Two qubits with XY exchange, and one mode with anisotropic coupling

With Pauli matrices X, Y, Z and an untruncated oscillator a, in units of a's quantum,
H = 0.5(Z₁ + Z₂) − 0.5(X₁X₂ + Y₁Y₂) + a†a + [(0.6X₁ − 0.3iY₁)a† + h.c.].
Bound the ground energy E from below, by sums of squares and by constraints on the ground state's moments.

Bounds are rounded outwards (lower ones down, upper ones up). Gaps and percentages come from the printed numbers, unless stated otherwise.

H is real and commutes with Z₁Z₂(−1)^(a†a). A Ritz state with up to 8 quanta gives E ≤ −1.37604314, which is S ≈ 0.376 below the uncoupled level at −1.000. Dropping the square A†A with A = 0.6X₁ − 0.3iY₁ + a leaves −0.45 + 0.14Z₁ + 0.5Z₂ − 0.5(X₁X₂ + Y₁Y₂), so E ≥ −1.5129, a gap of 0.36 S.

Any other squares A†A may be dropped too, if what remains acts on the qubits alone. Letting A combine a, a† and qubit operators of the same symmetry gives −1.4107, closing 75% of that gap. Further terms in A, the best pair first, with the runners-up in brackets:
Z₁Z₂a and Z₁Z₂a†: −1.3775, 99% closed (in their place, the pair with Z₁a would reach about −1.3786 and that with Z₂a −1.3802).

Pruned and rounded, such a certificate is H = R + Σ Qᵢⱼvᵢ†vⱼ, with Q positive semidefinite and given by its lower triangle:
v = (X₁, iY₁, iY₂, iY₁Z₂, a, a†, Z₁Z₂a, Z₁Z₂a†),
Q = [0.421; −0.261, 0.164; 0.069, −0.043, 0.03; −0.198, 0.123, −0.057, 0.13; 0.54, −0.337, 0.026, −0.165, 0.933; 0.06, −0.037, 0.026, −0.051, 0.019, 0.025; 0.057, −0.035, 0.023, −0.047, 0.021, 0.021, 0.021; −0.057, 0.035, −0.023, 0.047, −0.021, −0.021, −0.019, 0.021].
Expanding reproduces H's terms with oscillators, here up to adjoints:
X₁a: 0.54 + 0.06 − 0.047 + 0.047 = 0.6
iY₁a: 0.337 − 0.037 = 0.3
a†a: 0.933 + 0.025 + 0.021 + 0.021 = 1
iY₂a: −0.026 + 0.026 = 0
X₁Z₂a: −0.035 + 0.035 = 0
iY₁Z₂a: −0.057 − 0.057 + 0.165 − 0.051 = 0
Z₁X₂a: 0.023 − 0.023 = 0
a²: 0.019 − 0.019 = 0
Z₁Z₂a²: −0.021 + 0.021 = 0
Z₁Z₂a†a: 2·0.021 − 2·0.021 = 0
What remains is R = −0.791 − 0.022Z₁ + 0.254Z₂ − 0.5X₁X₂ − 0.414Y₁Y₂ − 0.354Z₁Z₂, whose lowest eigenvalue gives E ≥ −1.393. This short version closes 88% of the first gap.

Allowing every A that is linear in the oscillator is the same as minimizing ⟨H⟩ over moments of degree 2 with all ⟨A†A⟩ ≥ 0, and gives −1.37684. An eigenstate also has ⟨[H, O]⟩ = 0, which that optimum violates. Of the most violated cases, these four gain most, with shares from unrounded bounds:
[H, X₂a] = −0.6X₁X₂ + 0.3iY₁X₂ − X₂a + iY₂a + iY₁Z₂a has the mean 0.034. Imposed alone, it closes 68% of what is left.
[H, Z₂a²] = −1.2X₁Z₂a + 0.6iY₁Z₂a − 2Z₂a² + i(X₁Y₂a² − Y₁X₂a²) has the mean −0.072. Imposed alone, it closes 68% of what is left.
[H, iY₂a] = −0.6iX₁Y₂ − 0.3Y₁Y₂ + X₂a − iY₂a + X₁Z₂a has the mean −0.036. Imposed alone, it closes 60% of what is left.
[H, Z₁X₂a] = 0.3X₁X₂ − 0.6iY₁X₂ + iY₁a − Z₁X₂a + iZ₁Y₂a − 0.6(X₁X₂a² − X₁X₂a†a) − 1.2i(Y₁X₂a² + Y₁X₂a†a) has the mean −0.036. Imposed alone, it closes 50% of what is left.
A ground state has ⟨O†[H, O]⟩ ≥ 0 as well, since O cannot lower its energy. One case limits the fourth moment:
O = a²: ⟨1.2X₁a†²a − 0.6iY₁a†²a + 2a†²a²⟩ ≤ 0.

In the table O runs over the products whose commutator fits the degree, and ⟨Oᵢ†[H, Oⱼ]⟩ is a positive matrix.
constraints | moments | lower bound | gap/S | time
degree 2: squares | 27 | −1.37684 | 0.0021 | 10 ms
and [H, O] | 27 | −1.376080 | 9.8e-5 | 20 ms
and O†[H, O] | 27 | −1.376055 | 3.2e-5 | 40 ms
degree 4: squares alone | 65 | −1.37684 | 0.0021 | 50 ms
and O†[H, O] for O = a² | 65 | −1.3760469 | 1.0e-5 | 30 ms
and [H, O] | 65 | −1.37604329 | 4.0e-7 | 50 ms
and O†[H, O] | 65 | −1.37604323* | 2.4e-7 | 0.2 s
*Proved, but the solver was too inaccurate to tell whether these constraints give more.
Squares of degree 4 alone gain nothing, as their quartic terms cannot cancel. The solver's residuals are bounded with the ground state's ‖aᵏψ‖ ≤ 0.9ᵏ, which follows from taking those powers for O. Maximizing ⟨H⟩ under the last row's constraints gives E ≤ −1.3760430 with no trial state.

With ⟨H⟩ held below the Ritz bound, the sixth row encloses these moments of the equal mixture of ground states:
moment | first row's optimum (uncertified) | proved
⟨Z₁⟩ | −0.008 | [−0.0133, −0.0132]
⟨Z₂⟩ | −0.448 | [−0.4490, −0.4489]
⟨X₁X₂⟩ | 0.800 | [0.7927, 0.7928]
⟨Y₁Y₂⟩ | 0.657 | [0.6622, 0.6623]
⟨X₁a⟩ | −0.458 | [−0.4512, −0.4511]
⟨iY₁a⟩ | −0.247 | [−0.2444, −0.2443]
⟨a²⟩ | 0.201 | [0.1973, 0.1974]
⟨a†a⟩ | 0.278 | [0.2705, 0.2706]